Lower bounds from smaller clusters, for charges (+2, +2, −1, −1, −1) of masses (2, 1, 1, 1, 1)

Five point charges move in continuous three-dimensional space, with H = Σ pᵢ²/2mᵢ + Σᵢ<ⱼ qᵢqⱼ/rᵢⱼ and ħ = 1. Particles 1 to 5 have charges +2, +2, −1, −1, −1 and masses 2, 1, 1, 1, 1. E is the bottom of the spectrum, at zero total momentum. No exclusion principle is imposed, as if identical particles were bosons or all had different internal states. Labels such as 13 name groups of particles. Bound E by splitting H.

Bounds are rounded outwards (lower ones down, upper ones up), with each ν in the sums over pairs rounded down. Gaps, and percentages of them, come from the printed numbers.

If H is split into pieces, E is at least the sum of their ground energies. An attraction −g/r with kinetic energy νk²/2, where the momentum k is conjugate to the separation, has the ground energy −g²/(2ν). An isolated pair has ν = 1/mᵢ + 1/mⱼ:
attracting pairs | g | ν | energy alone
13, 14, 15 | 2 | 1.5 | −4/3
23, 24, 25 | 2 | 2 | −1

Drop the repulsions (12, 34, 35, 45) and divide each particle's kinetic energy equally among its attractions. Rounded down, the pairs get ν₁₃ = ν₁₄ = ν₁₅ = 2/3; ν₂₃ = ν₂₄ = ν₂₅ = 5/6, so E ≥ −½[3 × 4/(2/3) + 3 × 4/(5/6)] = −16.200. Better, particle 1 gives 1/3 to 13, 1/3 to 14 and 1/3 to 15; 2 gives 1/3 to 23, 1/3 to 24 and 1/3 to 25; 3 gives 0.58 to 13 and 0.42 to 23; 4 gives 0.58 to 14 and 0.42 to 24; 5 gives 0.58 to 15 and 0.42 to 25. Then ν₁₃ = ν₁₄ = ν₁₅ = 0.7466; ν₂₃ = ν₂₄ = ν₂₅ = 0.7533, and E ≥ −½[3 × 4/0.7466 + 3 × 4/0.7533] ≥ −16.002.

At zero total momentum p₁ can be eliminated, and any combination Σcₙpₙ with cⱼ − cᵢ = 1 (and c₁ = 0) is conjugate to the separation of i and j. A semidefinite program picks
k₁₃ = 0.405p₂ + p₃ + 0.258p₄ + 0.258p₅, ν₁₃ = 1.057
k₁₄ = 0.405p₂ + 0.258p₃ + p₄ + 0.258p₅, ν₁₄ = 1.057
k₁₅ = 0.405p₂ + 0.258p₃ + 0.258p₄ + p₅, ν₁₅ = 1.057
k₂₃ = −0.525p₂ + 0.475p₃ − 0.117p₄ − 0.117p₅, ν₂₃ = 1.183
k₂₄ = −0.525p₂ − 0.117p₃ + 0.475p₄ − 0.117p₅, ν₂₄ = 1.183
k₂₅ = −0.525p₂ − 0.117p₃ − 0.117p₄ + 0.475p₅, ν₂₅ = 1.183
To three decimals, Σνk² is 1.498p₂² + 1.497p₃² + 1.497p₄² + 1.497p₅² + 0.999p₂·p₃ + 0.999p₂·p₄ + 0.999p₂·p₅ + 1.001p₃·p₄ + 1.001p₃·p₅ + 1.001p₄·p₅, and twice the kinetic energy is 1.5p₂² + 1.5p₃² + 1.5p₄² + 1.5p₅² + p₂·p₃ + p₂·p₄ + p₂·p₅ + p₃·p₄ + p₃·p₅ + p₄·p₅. Unrounded, the latter minus the former is positive semidefinite. So E ≥ −½[3 × 4/1.057 + 3 × 4/1.183] ≥ −10.749.

A triple can also keep part of a repulsion. Each takes a positive part of the kinetic form, which fixes its three ν (rounded here, with their shares of the isolated values; the rest of each is spent in triples that lack that pair). Its energy is at least inf (hφ)/φ for its Hamiltonian h and any φ > 0 (Barta). Here log φ is a polynomial of 255 terms in compactified distances, and Bernstein expansions verify the infimum. With optimized shares:
134 (and likewise 135, 145): potential −0.47/r₁₃ − 0.47/r₁₄ + 0.54/r₃₄, with ν₁₃ = 0.3106 (21%), ν₁₄ = 0.3106 (21%), ν₃₄ = 0.0498 (2.5%). Its pair 13 alone would have −0.3556, and the triple is above −0.3589.
234 (and likewise 235, 245): potential −0.39/r₂₃ − 0.39/r₂₄ + 0.46/r₃₄, with ν₂₃ = 0.3385 (17%), ν₂₄ = 0.3385 (17%), ν₃₄ = 0.0124 (0.62%). Its pair 23 alone would have −0.2247, and the triple is above −0.2275.
123 (and likewise 124, 125): potential −1.06/r₁₃ − 1.22/r₂₃ + (4/3)/r₁₂, with ν₁₃ = 0.7945 (53%), ν₂₃ = 1.0235 (51%), ν₁₂ = 0.0511 (3.4%). Its pair 23 alone would have −0.7271, and the triple is above −0.7310.
So E ≥ −3 × 0.3589 − 3 × 0.2275 − 3 × 0.7310 ≥ −3.953.

From above, 300 correlated Gaussians give E ≤ −3.120, in ball arithmetic. Relative to that energy:
pieces | E ≥ | gap | seconds
pairs, equal shares | −16.200 | 419% | –
pairs, tuned shares | −16.002 | 413% | –
pairs, mixed momenta | −10.749 | 245% | 0.02
triples | −3.953 | 27% | 59
Thus −3.953 ≤ E ≤ −3.120, from the row for triples. Triples close 89% of the gap that pairs leave.

The rest is uncertified. The triples' own trial energies add up to −3.927, so up to about 3.1% of their gap comes from bounding them, and the rest from the splitting. With the repulsions dropped, the best triples would give about −10.4. In the Gaussian state the repulsion is 1.96 (12) and 1.76 (34, 35, 45), or 49% of the pairs' gap of 7.629. Each triple's mean in that state exceeds its bound. The last column is the loss, relative to |E|, of the best splitting without that triple and its copies.
triple | mean | excess, over all copies | loss without it
134 (×3) | −0.2719 | 0.2610 | 31%
234 (×3) | −0.1161 | 0.3342 | 22%
123 (×3) | −0.6523 | 0.2361 | 102%

The relaxations' optimal ⟨1/r⟩, beside the Gaussian state's:
pairs | coupling | pairs' optimum | triples' optimum | Gaussians
12 | +4 | dropped | 0.43 | 0.489
13, 14, 15 | −2 | 1.89 | 0.98 | 0.934
23, 24, 25 | −2 | 1.69 | 0.80 | 0.726
34, 35, 45 | +1 | dropped | 0.39 | 0.588